Anticommutation bounds for Ising bonds with mixed axes on a 13-site fragment of the triangular lattice

With Pauli matrices X, Y, Z on 13 sites, H is the sum of
XᵢXⱼ on i–j = 2–5, 3–9, 5–11, 9–12
2ZᵢZⱼ on i–j = 1–2, 2–6, 3–4, 3–8, 6–11, 8–12, 10–11, 12–13
2YᵢYⱼ on i–j = 1–5, 4–9, 5–6, 5–10, 6–7, 7–8, 8–9, 9–13
Bound its lowest eigenvalue E₀.

Bounds, including those on the stars' eigenvalues, are rounded outwards (lower ones down, upper ones up). Percentages come from the printed bounds.

The 20 terms alone give E₀ ≥ −4×1 − 16×2 = −36. If strings P anticommute in pairs, (Σ cP)² = Σ c². Split H into such groups, and add up their minima:
  X₂X₅ + 2Z₂Z₆ + 2Y₅Y₆ ≥ −3
  X₃X₉ + 2Z₃Z₄ + 2Y₄Y₉ ≥ −3
  X₅X₁₁ + 2Z₁₀Z₁₁ + 2Y₅Y₁₀ ≥ −3
  X₉X₁₂ + 2Z₁₂Z₁₃ + 2Y₉Y₁₃ ≥ −3
  2Z₁Z₂ + 2Y₁Y₅ ≥ −√8
  2Z₃Z₈ + 2Y₇Y₈ ≥ −√8
  2Z₆Z₁₁ + 2Y₆Y₇ ≥ −√8
  2Z₈Z₁₂ + 2Y₈Y₉ ≥ −√8
So E₀ ≥ −4×3 − 4×√8 ≥ −23.314.

Halving some terms between two groups does better:
  X₂X₅ + 2Z₁Z₂ + 2Y₁Y₅ ≥ −3
  X₃X₉ + 2Z₃Z₄ + 2Y₄Y₉ ≥ −3
  0.5X₅X₁₁ + 2Z₆Z₁₁ + 2Y₅Y₆ ≥ −√8.25
  0.5X₅X₁₁ + 2Z₁₀Z₁₁ + 2Y₅Y₁₀ ≥ −√8.25
  0.5X₉X₁₂ + 2Z₈Z₁₂ + 2Y₈Y₉ ≥ −√8.25
  0.5X₉X₁₂ + 2Z₁₂Z₁₃ + 2Y₉Y₁₃ ≥ −√8.25
  2Z₂Z₆ + 2Y₆Y₇ ≥ −√8
  2Z₃Z₈ + 2Y₇Y₈ ≥ −√8
So E₀ ≥ −2×3 − 4×√8.25 − 2×√8 ≥ −23.146.

Or split H into stars, each with half of each of one site's bonds. Their lowest eigenvalues are at least −1.415 for {1,4,10,13}, −2.062 for {2,3,11,12}, −3.163 for {5,9}, −2.829 for {6,8} and −2 for {7}, so E₀ ≥ −27.892.

From above, take a stabilizer state with Z₂Z₆ = Z₃Z₄ = Z₃Z₈ = Z₆Z₁₁ = Z₈Z₁₂ = Y₁Y₅ = Y₅Y₁₀ = Y₉Y₁₃ = −1. The other 12 terms average 0, as each anticommutes with one of these (X₂X₅ with Z₂Z₆, X₃X₉ with Z₃Z₄, X₅X₁₁ with Z₆Z₁₁, X₉X₁₂ with Z₈Z₁₂, Z₁Z₂ with Y₁Y₅, Z₁₀Z₁₁ with Y₅Y₁₀, Z₁₂Z₁₃ with Y₉Y₁₃, Y₄Y₉ with Z₃Z₄, …). So E₀ ≤ −8×2 = −16.

A Lanczos vector on 8192 states certifies E₀ ≤ −23.00315. Relative to that upper bound, the groups are 0.62% off, the stars 21% and the stabilizer state 30%. A moment bound minimizes ⟨H⟩ requiring only ⟨O†O⟩ ≥ 0, for O in the span of 1 and:
  the 39 single Paulis (24 moments after symmetry): no gain over −36
  the 20 terms, knowing only which anticommute (Lovász): E₀ ≥ −23.092, 0.39% off
  the terms, with their true products (44 moments): E₀ ≥ −23.092, 0.39% off
  + all strings on a site or bond (134 moments, 0.3 s): E₀ ≥ −23.064, 0.26% off
  + products of touching terms (254 moments, 0.3 s): E₀ ≥ −23.00319, <0.001% off
  + products of any two terms (661 moments, 3 s): E₀ ≥ −23.00316, <0.001% off

Uncertified means of each type of term:
term | Lovász | last relaxation | a ground state
XX | −0.228 | −0.187 | −0.187
ZZ | −0.692 | −0.691 | −0.691
YY | −0.693 | −0.700 | −0.700